The magnetization curve of the spin-1 Heisenberg chain of linked triangles with single-ion anisotropy

Each cell n ∈ ℤ has spins aₙ, bₙ and cₙ of length 1 (ħ = 1), and

H = H₀ − h Sᶻ_total, with H₀ = Σₙ [−aₙ·bₙ − bₙ·cₙ − aₙ·cₙ + cₙ·aₙ₊₁ + (aᶻₙ)² + (bᶻₙ)² + (cᶻₙ)²].

Bound M, the ground state's Sᶻ per cell, for h ≥ 0.

Bounds on energies, M and h are rounded outwards (lower ones down, upper ones up). Widths come from the printed bounds.

Let e(h) be the ground-state energy per cell. At h = 1.6, the translates of

K = −a₁·b₁ − b₁·c₁ − a₁·c₁ + c₁·a₂ + 0.2 (aᶻ₁)² + 0.8 (aᶻ₂)² + (bᶻ₁)² + (cᶻ₁)² + 0.1 aᶻ₁ − 1.7 aᶻ₂ − 1.6 bᶻ₁ − 1.6 cᶻ₁

add up to H. The lowest sectors of K begin at −4.269 for total Sᶻ = 1 (16 states), −4.604 for 2 (10), −4.6232 for 3 (4) and −3.8 for 4 (1). So e(1.6) ≥ −4.624.

Below, L ≤ e comes in the same way from clusters of up to seven spins, with optimized weights. These are separate certificates, which are not printed, and L(1.6) = −4.489 improves on the bound from K. A matrix-product state with ⟨H₀⟩ ≤ ε and magnetization m (both rounded safely) gives e ≤ U = ε − hm, rounded up. Reversing all spins shows that M ≥ 0 for h > 0. A ground state at h is a trial state at h′, so (h′ − h)M ≤ U(h) − L(h′), and the best h′ on each side gives the last column. A cluster certificate proves M = 3 for h > 2.562.

h | ε | m | U | L | proved M
0 | −2.9315 | 0 | −2.9315 | −3.01 | within ±0.42
0.2 | −2.9092 | 0.2225 | −2.9537 | −3.025 | 0 to 0.63
0.4 | −2.8403 | 0.4515 | −3.0209 | −3.097 | 0.02 to 0.88
0.6 | −2.7215 | 0.6889 | −3.1348 | −3.203 | 0.27 to 1.11
0.8 | −2.55 | 0.9337 | −3.2969 | −3.369 | 0.49 to 1.35
1 | −2.3274 | 1.1811 | −3.5085 | −3.575 | 0.76 to 1.59
1.2 | −2.0605 | 1.4239 | −3.7691 | −3.834 | 1.00 to 1.80
1.4 | −1.7611 | 1.6543 | −4.0771 | −4.141 | 1.25 to 2.00
1.6 | −1.4425 | 1.867 | −4.4297 | −4.489 | 1.48 to 2.19
1.8 | −1.1331 | 2.0493 | −4.8218 | −4.876 | 1.70 to 2.33
2 | −0.7636 | 2.2437 | −5.251 | −5.305 | 1.90 to 2.51
2.2 | −0.3289 | 2.4506 | −5.7202 | −5.752 | 2.11 to 2.70
2.4 | 0.1945 | 2.6779 | −6.2324 | −6.267 | 2.40 to 2.84
2.6 | 1 | 3 | −6.8 | −6.8 | 3

The trial magnetization rises at every step of this grid until it saturates.

At h = 1.2, the rows 0.8 and 1.6 give (−3.369 + 3.7691)/0.4 ≤ M ≤ (−3.7691 + 4.489)/0.4. That interval depends on the cluster (a run of sites in the order a₁, b₁, c₁, a₂, …) as follows. The row a₁…a₂ beats the −4.624 of K on the same cluster, because K has simple weights in place of the optimal ones.

best of up to three clusters of each length, by the sum of both L | L(0.8) | L(1.6) | M(1.2) | width, as a part of saturation | time
a₁…a₂ | −3.539 | −4.605 | 0.57 to 2.09 | 51% | 0.05 s
a₁…b₂ | −3.42 | −4.554 | 0.87 to 1.97 | 37% | 0.1 s
a₁…c₂ | −3.399 | −4.515 | 0.92 to 1.87 | 32% | 0.4 s
first table (up to 7 spins) | −3.369 | −4.489 | 1.00 to 1.80 | 27% | 1 s

The rounded table can't prove an exactly flat plateau, but it limits how wide one can be. A state of magnetization M has ⟨H₀⟩ ≥ L + hM for every row of the first table. To be a ground state it must lie at or below every trial energy, which is possible only between the fields listed here for chosen values of M.

M | ⟨H₀⟩ ≥ | lowest h | highest h
0 | −3.01 | 0 | (−2.8403 + 3.01)/0.4515 ≤ 0.38
1 | −2.569 | (−2.569 + 2.8403)/(1 − 0.4515) ≥ 0.49 | (−2.0605 + 2.569)/(1.4239 − 1) ≤ 1.20
2 | −1.276 | (−1.276 + 1.7611)/(2 − 1.6543) ≥ 1.40 | (−0.3289 + 1.276)/(2.4506 − 2) ≤ 2.11